Boundary terms in a cluster bound for the Kondo–Heisenberg model on the breathing kagome lattice at n = 1/2

Spin-½ electrons move on an infinite two-dimensional lattice with sites A, B and C in each cell. Each site i also has a localized spin ½, labelled i′. Each cell's bonds, with the far end's cell offset in brackets, are of two types:
  α (up triangles): A–B, A–C, B–C, with t = 1, J′ = 0.2
  β (down triangles): B–A(1,0), C–A(0,1), B–C(1,−1), with t = 0.8, J′ = 0.13
Each site has four bonds.

  H = Σ_bonds [−t T_ij + J′ S_i′·S_j′] + Σ_sites J_K S_i·S_i′,

with T_ij = Σ_σ (c†_iσ c_jσ + h.c.), n_i = n_i↑ + n_i↓ and S_i the spin at i. Here J_K = 3. There are n = 1/2 electrons per site, or 3/2 per cell, and e is the ground-state energy per site.

Take the cluster A00 B00 C00 A01, with sites numbered 1 to 4 in that order. Sites are named by position, so B10 is site B of cell (1,0). Which equalities between the means of equivalent operators raise its lower bound on e most, starting from equal weights?

Bounds are rounded outwards (lower ones down, upper ones up). Gaps and percentages come from the printed numbers.

Averaging a ground state over the lattice's symmetries keeps its energy and gives equivalent terms equal means. All sites are equivalent. So if a cluster operator h has the same total coefficient, for each type of term, as one cell of H − μ Σ n_i, then 3e − 1.5μ = ⟨h⟩, which is at least the lowest level λ of h over all sectors of particle number and Sᶻ. Each bound has its own best μ, and a cluster's means refer to a mixture of the lowest states of h with the right density. The cluster has the bonds α 12 13 23, β 34. Equal weights give
  h = −(T_12 + T_13 + T_23) − 2.4 T_34 + 2.25(S_1·S_1′ + S_2·S_2′ + S_3·S_3′ + S_4·S_4′) + 0.2(S_1′·S_2′ + S_1′·S_3′ + S_2′·S_3′) + 0.39 S_3′·S_4′ − μ[0.75(n_1 + n_2 + n_3 + n_4)],
and e ≥ −2.2975 at μ ≈ −2.37. The largest sector has 346 states. Some of the means that should agree are (uncertified)
  S_1·S_1′ −0.235, S_2·S_2′ −0.235, S_3·S_3′ −0.172, S_4·S_4′ −0.284;
  T_12 0.723, T_13 0.704, T_23 0.704;
  S_1′·S_2′ 0.206, S_1′·S_3′ −0.424, S_2′·S_3′ −0.424;
  n_1 0.406, n_2 0.406, n_3 0.656, n_4 0.533.

Upper bounds come from trial states. Uncorrelated sites, filled at random so as to minimize just the on-site terms, have energy −1.125. A Fermi sea among frozen local spins (hardly any net spin) gives e ≤ −1.4217. Separate strips holding 5/6 of the bonds, in matrix-product states of bond dimension 120, give e ≤ −1.7219. A gap is the distance from a lower bound to −1.7219, relative to the energy −1.125 + 1.7219 = 0.5969 gained over the uncorrelated sites.

If operators F and G are equivalent in the lattice, a multiple of F − G may be added to h, and the best one forces ⟨F⟩ = ⟨G⟩. We write Y_ij = Σ_σ (c†_iσ c_jσ + h.c.)(n_i,−σ − n_j,−σ)² and S_ij = ½ c†_i σ c_j + h.c. (σ being the Pauli matrices). For the five types of operator whose means disagree most, among simple ones on up to three orbitals, imposing just the most violated relation gives
  S_1′·S_2′ − S_2′·S_3′, with mean 0.630: e ≥ −2.2970;
  S_3′·S_23 − S_1′·S_12, with mean 0.408: e ≥ −2.2965;
  n_3 S_1′·S_2′ − n_1 S_2′·S_3′, with mean 0.352: e ≥ −2.2970;
  n_2 S_1′·S_2′ − n_3 S_2′·S_3′, with mean 0.350: e ≥ −2.2970;
  S_3′·S_12 − S_1′·S_23, with mean 0.280: e ≥ −2.2966.
Each step below makes such trials and keeps the best, reoptimizing all coefficients. An arrow is a translation, and ~ another symmetry.
step | F | G | their sites | ⟨F⟩, ⟨G⟩ before | both after | lower bound | its rise as a share of the starting gap
1 | S_3′·S_23 | S_1′·S_12 | C00 B00 ~ A00 B00 | 0.087, −0.321 | −0.116 | −2.2965 | 0.2%
2 | Y_13 | Y_12 | A00 C00 ~ A00 B00 | 0.383, 0.085 | 0.245 | −2.2403 | 10%
3 | n_3 | n_1 | C00 ~ A00 | 0.696, 0.296 | 0.480 | −2.2132 | 4.7%
4 | n_2 S_2′·S_3′ | n_3 S_1′·S_3′ | B00 C00 ~ C00 A00 | 0.046, −0.268 | −0.039 | −2.2060 | 1.3%
5 | S_3′·S_34 | S_4′·S_34 | C00 A01 ~ A01 C00 | −0.017, −0.225 | −0.131 | −2.1957 | 1.8%
6 | S_3·S_3′ | S_1·S_1′ | C00 ~ A00 | −0.164, −0.257 | −0.195 | −2.1852 | 1.8%
7 | T_12 | T_23 | A00 B00 ~ B00 C00 | 0.851, 0.754 | 0.810 | −2.1706 | 2.5%
8 | S_2′·S_3′ | S_1′·S_2′ | B00 C00 ~ A00 B00 | −0.136, −0.316 | −0.187 | −2.1670 | 0.6%
9 | S_1′·S_13 | S_2′·S_12 | A00 C00 ~ B00 A00 | −0.070, −0.176 | −0.113 | −2.1593 | 1.3%

At step 2 the largest mismatch, 0.719 between S_2′·S_3′ and S_1′·S_3′, would have gained 0.0006, against 0.0562 for the one kept. Steps 1, 2, 4, 5 and 9 bring in operators that h did not contain. Rounded to three decimals, the final certificate, at μ = −2.934, adds to h
  0.091(S_3′·S_23 − S_1′·S_12) + 0.495(Y_13 − Y_12) + 1.711(n_3 − n_1) − 0.226(n_2 S_2′·S_3′ − n_3 S_1′·S_3′) + 0.083(S_3′·S_34 − S_4′·S_34) + 2.014(S_3·S_3′ − S_1·S_1′) + 0.571(T_12 − T_23) + 0.205(S_2′·S_3′ − S_1′·S_2′) + 0.396(S_1′·S_13 − S_2′·S_12).
With 0, 1, 2, … electrons the lowest levels are about −0.43, −2.077, −2.077, −2.077, −1.17, 0.22, 4.12, 9.08, 17.05. The proved minimum gives e ≥ [−2.0775 − 2.934 × 1.5]/3 = −2.1595. A separate certificate, not shown, has less rounded coefficients, and its own minimum over all particle numbers gives −2.1593.

Optimizing the weights of H's terms imposes 10 relations and gives −2.1536. Whole families (on any orbitals, primed or not), with d_i = n_i↑ n_i↓, P_ij = c†_i↑ c†_i↓ c_j↓ c_j↑ + h.c., X_ij = Σ_σ (c†_iσ c_jσ + h.c.) n_i,−σ and R_kij = c†_k↑ c†_k↓ (c_i↓ c_j↑ + c_j↓ c_i↑) + h.c., add to that:
family | more relations | lower bound | share of that gap closed
+ S_k·S_ij | 10 | −2.1384 | 3.5%
+ n_k S_i·S_j | 27 | −2.1399 | 3.2%
+ S_i·S_j | 8 | −2.1464 | 1.7%
+ d_k S_i·S_j | 27 | −2.1489 | 1.1%
+ n_i n_j | 2 | −2.1510 | 0.6%
+ X_ij | 6 | −2.1529 | 0.2%
+ n_k T_ij | 2 | −2.1533 | 0.1%
+ Y_ij | 2 | −2.1533 | 0.1%
+ the families on up to two orbitals together | 31 | −2.1416 | 2.8%
+ the families on up to three orbitals together | 101 | −2.1359 | 4.1%
The single families' largest mismatches at the optimized weights are S_1′·S_13 −0.080 against S_1′·S_12 −0.147; n_1 S_2·S_2′ −0.048 against n_3 S_1·S_1′ −0.088; S_3·S_4′ 0.003 against S_3′·S_4 −0.026; d_1 S_1′·S_2′ −0.006 against d_1 S_1′·S_3′ −0.016; n_1 n_3 0.154 against n_1 n_2 0.121; X_13 0.166 against X_12 0.154; n_1 T_23 0.228 against n_3 T_12 0.217; Y_13 0.322 against Y_12 0.309.
The families d_i, P_ij, R_kij, n_i d_j, d_i d_j and d_k T_ij, with 17 relations in all, gain next to nothing alone and have no row. The last row took 20 s from a warm start, and the nine chosen relations reach 86% of its gain over their starting point.

The gap 0.4140 of the best bound splits among the terms of H by the difference of their uncertified means:
term | coefficient per site | mean in the bound | in the best trial state | part of the gap
S_i·S_i′ | 3 | −0.1881 | −0.2890 | −0.3027
T_ij on α bonds | −1 | 0.8280 | 0.5924 | 0.2356
S_i′·S_j′ on α bonds | 0.2 | −0.2098 | −0.1351 | 0.0149
T_ij on β bonds | −0.8 | 0.8392 | 0.2972 | 0.4336
S_i′·S_j′ on β bonds | 0.13 | −0.2334 | 0.0178 | 0.0327
These approximate parts add up to 0.4141.

Result: −2.1359 ≤ e ≤ −1.7219, a gap of 69%. The lower bound comes from adding the families on up to three orbitals together, by a separate certificate that is not shown. The best mean-field energy found, −1.4217, is too high by 0.3002 to 0.7142.